Completing the square for a particle on the 4-sphere

(a) A particle on the unit 4-sphere has H = −∇² + V with V = −cos θ + cos²θ − 10 cos³θ (ħ²/2m = 1), where θ is the angle from a pole. E₀ is its lowest energy. Bound E₀ from below by factorizing H, and from above by a trial state.
(b) As in (a), with V = −4 cos θ + cos²θ − 10 cos³θ.

Bounds are rounded outwards (lower ones down, upper ones up). Gaps, and the percentages by which bounds miss, come from the rounded numbers as printed.

(a) The ground state has no node, so work among functions of θ alone. Here ∇²ψ = ψ″ + 3ψ′ cot θ, with weight sin³θ. With c = cos θ ∈ [−1, 1], V = −10c³ + c² − c.

For real W(θ), integrating ‖ψ′ + Wψ‖² by parts gives H = A†A + U, with A = d/dθ + W and U = V + div W − W², where div W = W′ + 3W cot θ. As A†A ≥ 0, E₀ ≥ inf U, and a number lies under U if the difference can be written with no negative term.

With W = ac sin θ, U = a²c⁴ − 10c³ + (−a² + 5a + 1)c² − c − a, and inf U is largest near a = 1.99. For W = 2c sin θ,
  div W = 10c² − 2 and W² = 4c² − 4c⁴
  U = 4c⁴ − 10c³ + 7c² − c − 2
  U + 17/8 = 4c⁴ − 10c³ + 7c² − c + 1/8 = 4(c² − 5c/4 + 1/10)² + (1/20)(c + 1)(1 − c) + 7/200 ≥ 0
so E₀ ≥ −17/8 > −2.13.

Upper bound. The mean energy of any trial state is at least E₀. Take ψ = 1 + c, so that ψ′ = −sin θ. Averaging over the normalized measure, ⟨cⁿ⁺²⟩/⟨cⁿ⟩ = (n + 1)/(n + 5) and odd moments vanish, so ⟨c²⟩ = 1/5 and ⟨c⁴⟩ = 3/35. Then
  norm = ⟨c² + 2c + 1⟩ = 1/5 + 1 = 6/5
  kinetic = ⟨−c² + 1⟩ = −1/5 + 1 = 4/5
  potential = ⟨−10c⁵ − 19c⁴ − 9c³ − c² − c⟩ = −57/35 − 1/5 = −64/35
and E₀ ≤ (4/5 − 64/35)/(6/5) = −6/7 < −0.85.

A more flexible state does better. Take ψ = 1 + 3c/2 + c², so that ψ′ = (−2c − 3/2) sin θ. With ⟨c⁶⟩ = 1/21 as well,
  norm = ⟨c⁴ + 3c³ + 17c²/4 + 3c + 1⟩ = 3/35 + 17/20 + 1 = 271/140
  kinetic = ⟨−4c⁴ − 6c³ + 7c²/4 + 6c + 9/4⟩ = −12/35 + 7/20 + 9/4 = 79/35
  potential = ⟨−10c⁷ − 29c⁶ − 81c⁵/2 − 115c⁴/4 − 45c³/4 − 2c² − c⟩ = −29/21 − 69/28 − 2/5 = −1783/420
and E₀ ≤ (79/35 − 1783/420)/(271/140) = −835/813 < −1.02.

So −2.13 ≤ E₀ ≤ −1.02, a gap of 13% of the zero-point energy (8.85). Numerically (uncertified) E₀ ≈ −1.152. On the same scale the lower bound misses it by 11%, and the upper bounds −0.85 and −1.02 by 3.4% and 1.5%. In the numerical state, ⟨A†A⟩ makes up 52% of E₀ + 17/8 and ⟨U + 17/8⟩ the other 48%.

(b) With c = cos θ ∈ [−1, 1], V = −10c³ + c² − 4c.

With W = ac sin θ, U = a²c⁴ − 10c³ + (−a² + 5a + 1)c² − 4c − a, and inf U is largest near a = 2.54. For W = (5c/2) sin θ,
  div W = 25c²/2 − 5/2 and W² = 25c²/4 − 25c⁴/4
  U = 25c⁴/4 − 10c³ + 29c²/4 − 4c − 5/2
  U + 15/4 = 25c⁴/4 − 10c³ + 29c²/4 − 4c + 5/4 = (25/4)c²(c − 4/5)² + (13/4)(c − 8/13)² + 1/52 ≥ 0
so E₀ ≥ −15/4 = −3.75.

With W = (kc² + bc + a) sin θ, U = k²c⁶ + 2bkc⁵ + (2ak + b² − k²)c⁴ + (2ab − 2bk + 6k − 10)c³ + (a² − 2ak − b² + 5b + 1)c² + (−2ab + 4a − 2k − 4)c − a² − b, and inf U is largest near a = 1.55, b = 0.357 and k = 0.714. For W = (2c²/3 + 2c/5 + 23/15) sin θ,
  div W = 4c³ + 2c² + 24c/5 − 2/5 and W² = −4c⁶/9 − 8c⁵/15 − 44c⁴/25 − 52c³/75 − 11c²/75 + 92c/75 + 529/225
  U = 4c⁶/9 + 8c⁵/15 + 44c⁴/25 − 398c³/75 + 236c²/75 − 32c/75 − 619/225
  U + 279/100 = (c − 4/5)²[(4/9)c²(c + 7/5)² + (584/225)(c − 313/2920)² + 2871/365000] + (923/62500 − 32c/3125) ≥ 0
so E₀ ≥ −279/100 = −2.79.

Upper bound. Take ψ = 1 + c, so that ψ′ = −sin θ. Averaging over the normalized measure, ⟨cⁿ⁺²⟩/⟨cⁿ⟩ = (n + 1)/(n + 5) and odd moments vanish, so ⟨c²⟩ = 1/5 and ⟨c⁴⟩ = 3/35. Then
  norm = ⟨c² + 2c + 1⟩ = 1/5 + 1 = 6/5
  kinetic = ⟨−c² + 1⟩ = −1/5 + 1 = 4/5
  potential = ⟨−10c⁵ − 19c⁴ − 12c³ − 7c² − 4c⟩ = −57/35 − 7/5 = −106/35
and E₀ ≤ (4/5 − 106/35)/(6/5) = −13/7 < −1.85.

A more flexible state does better. Take ψ = 1 + 2c + 2c², so that ψ′ = (−4c − 2) sin θ. With ⟨c⁶⟩ = 1/21 as well,
  norm = ⟨4c⁴ + 8c³ + 8c² + 4c + 1⟩ = 12/35 + 8/5 + 1 = 103/35
  kinetic = ⟨−16c⁴ − 16c³ + 12c² + 16c + 4⟩ = −48/35 + 12/5 + 4 = 176/35
  potential = ⟨−40c⁷ − 76c⁶ − 88c⁵ − 64c⁴ − 38c³ − 15c² − 4c⟩ = −76/21 − 192/35 − 3 = −1271/105
and E₀ ≤ (176/35 − 1271/105)/(103/35) = −743/309 < −2.40.

So −2.79 ≤ E₀ ≤ −2.40, a gap of 3.8% of the zero-point energy (10.3). Numerically (uncertified) E₀ ≈ −2.709. On the same scale the lower bounds −3.75 and −2.79 miss it by 10% and 0.79%, and the upper bounds −1.85 and −2.40 by 8.3% and 3.0%. In the numerical state, and for the last W, ⟨A†A⟩ makes up 9% of E₀ + 279/100 and ⟨U + 279/100⟩ the other 91%.